Second-order bounds on the C1–C2 π bond order in cyclooctatetraene

Cyclooctatetraene, C₈H₈, is the planar ring CH–CH–CH–CH–CH–CH–CH–CH, numbered 1 to 8 in that order. The ring atoms lie on a circle in the yz plane, with z pointing from its centre to the middle of C1–C2 and numbers increasing from +z towards +y, and outside bonds are radial. Its bonds, and their symmetric copies, are C1–C2 = 1.35, C2–C3 = 1.47 and C–H = 1.09 Å. Ĥ is the Coulomb Hamiltonian of 8 π electrons (48 more are frozen) in 8 orbitals: π₁² π₂² π₃² π₄² of Hartree–Fock (RHF) in cc-pVDZ, and the 4 virtual π combinations closest to the STO-3G space. Its rounded integrals define a finite-basis problem, not the continuum one. Energies are in Eh, with totals counted from E(RHF) = −307.525 Eh. The Fock levels are π₁ −0.482, π₂ −0.401, π₃ −0.401, π₄ −0.262, π₅ 0.113, π₆ 0.325, π₇ 0.325 and π₈ 0.466. Percentages are uncertified weights of vectors in excitations i → a of the RHF determinant (only the largest are listed).

ψ is the lowest of 468 ¹Ag states (in D₂h), and A is the C1–C2 π bond order, ½(u†v + v†u) summed over spin, for their atomic p_x orbitals u and v, averaged over its D₂h images. Operators are projected on these states. Atomic orbitals are the valence STO-3G functions, projected on the active orbitals and Löwdin-orthogonalized. Enclose ⟨A⟩ in ψ with a width quadratic in the error of the trial states φ: the normalized Møller–Plesset wavefunctions through a given order. A sharp floor under the second level may be used. Bounds are rounded outwards. Widths are taken from the printed bounds; other table entries, intermediate steps and diagnostics use unrounded values.

As exceptions, shares of the width and ratios quoted in the text come from the printed numbers. The bound s on the sine of φ's angle to ψ is rounded up.

The one-electron matrix of A has the rounded eigenvalues −0.25 (×2), 0 (×4), 0.25 (×2). Filling the unrounded ones from either end with 4 pairs gives A₋ = −1 ≤ A ≤ A₊ = 1. The second ¹Ag level (66% π₄² → π₅²), rounded down, is β = 0.112. A verified Cholesky factorization of Ĥ − β plus a rank-one term proves that only ψ lies below it (this step needs the whole matrix, and is not timed below). Let E and a be the means in φ, r = (Ĥ − E)φ, σ = ‖r‖ and f = (A − a)φ. By Temple and Eckart, the sine of φ's angle to ψ is at most s = σ/√(σ² + (β − E)²).

For x ⊥ φ, subtracting [Ĥ, |x⟩⟨φ| − |φ⟩⟨x|] from A leaves ⟨A⟩ unchanged since ψ is an eigenstate (the hypervirial theorem). In φ, the mean becomes a′ = a − 2⟨r, x⟩ and the spread ρ = ‖f − Kx‖, where K is Ĥ − E projected off φ. Splitting ψ along and across φ then puts ⟨A⟩ between a′ ∓ 2sρ + s²(A∓ − a′ ∓ 2σ‖x‖), and solving Kx ≈ f removes the term linear in s.

Order 6 has E = −0.1059 and σ = 0.009163, so s = 0.009163/√(0.009163² + 0.2179²) ≈ 0.0421. It has a = 0.86158, ‖f‖ = 0.2797 and ⟨r, f⟩ = 0.000636. On f, K has mean 0.70637 and root mean square 0.74234, so the best multiple is x = (0.70637/0.74234²) f = 1.28 f, with ρ = 0.2797×√(1 − (0.70637/0.74234)²) ≈ 0.0860. With x minimizing ρ among m vectors f, Kf, …:
m | ms | ρ | ‖x‖ | a′ | 2sρ | lower | upper
0 | – | 0.280 | 0 | 0.86158 | 0.0235 | 0.834 | 0.886
1 | 3 | 0.0860 | 0.358 | 0.85995 | 0.00723 | 0.849 | 0.868
2 | 8 | 0.0426 | 0.437 | 0.85919 | 0.00358 | 0.852 | 0.864
4 | 12 | 0.0178 | 0.491 | 0.85858 | 0.00149 | 0.8537 | 0.8604
8 | 18 | 0.00209 | 0.518 | 0.85813 | 0.000176 | 0.8546 | 0.8586
16 | 24 | 1.00×10⁻⁵ | 0.519 | 0.85811 | 8.41×10⁻⁷ | 0.8548 | 0.8584

At m = 8 the bounds are 0.85813 − 0.000176 − 0.00176×(1.858 + 0.0095) and 0.85813 + 0.000176 + 0.00176×(0.142 + 0.0095). The two terms in ρ are then 8.8% of the width, against 90% at m = 0. The last x is 22% π₄² → π₅², 18% π₃ π₄ → π₅ π₆ and 11% π₂ → π₆, and its largest contributions to a′ − a are −0.00068 (π₄² → π₅²), −0.00028 (π₃² π₄² → π₅² π₆²) and −0.00028 (π₃ π₄ → π₅ π₆).

Diagonalization gives 0.85792, from which these errors are counted. Each row uses the first m within 15% of its best width, and the last column divides its width by 0.0684, the distance from RHF's 0.9263 to the uncertified true 0.8579 (A₋ or A₊ marks a bound no better than that):
φ | dimension | σ | s | error of a | of the last a′ | width at m = 0 | m used | lower | upper | relative width
RHF | 1 | 0.280 | 0.929 | 0.068 | 0.072 | 2.0 | 0 | A₋ | A₊ | 29
order 1 | 47 | 0.128 | 0.553 | 0.047 | 0.019 | 0.90 | 2 | 0.23 | 0.99 | 11
order 2 | 321 | 0.0729 | 0.327 | 0.028 | 0.0072 | 0.47 | 4 | 0.65 | 0.90 | 3.7
order 3 | 465 | 0.0437 | 0.199 | 0.017 | 0.0028 | 0.30 | 8 | 0.784 | 0.870 | 1.3
order 4 | 468 | 0.0260 | 0.119 | 0.010 | 0.0011 | 0.17 | 8 | 0.831 | 0.863 | 0.47
order 6 | 468 | 0.00916 | 0.0421 | 0.0037 | 0.00020 | 0.052 | 8 | 0.8546 | 0.8586 | 0.058
order 8 | 468 | 0.00349 | 0.0160 | 0.0014 | 4.0×10⁻⁵ | 0.020 | 16 | 0.85747 | 0.85800 | 0.0077

For RHF the commutator gains less than 15%. From order 1 to order 8, s falls 35-fold, the plain width 45-fold and the corrected one 1400-fold. The RHF value, 0.926334, is first excluded by order 2, and order 8 proves that correlation in this space lowers ⟨A⟩ by 0.06833 to 0.06887. Of the uncertified shift, −0.0684, changes of occupation (chiefly π₂ −0.070, π₃ −0.070, π₄ −0.117, π₅ +0.134 and π₆ +0.065) supply −0.0719. The other 0.0035 is off-diagonal, A_pq times the density matrix, with its largest terms from π₂–π₆ (2×0.0653×0.0134 ≈ 0.0018) and π₃–π₇ (2×0.0653×0.0134 ≈ 0.0018).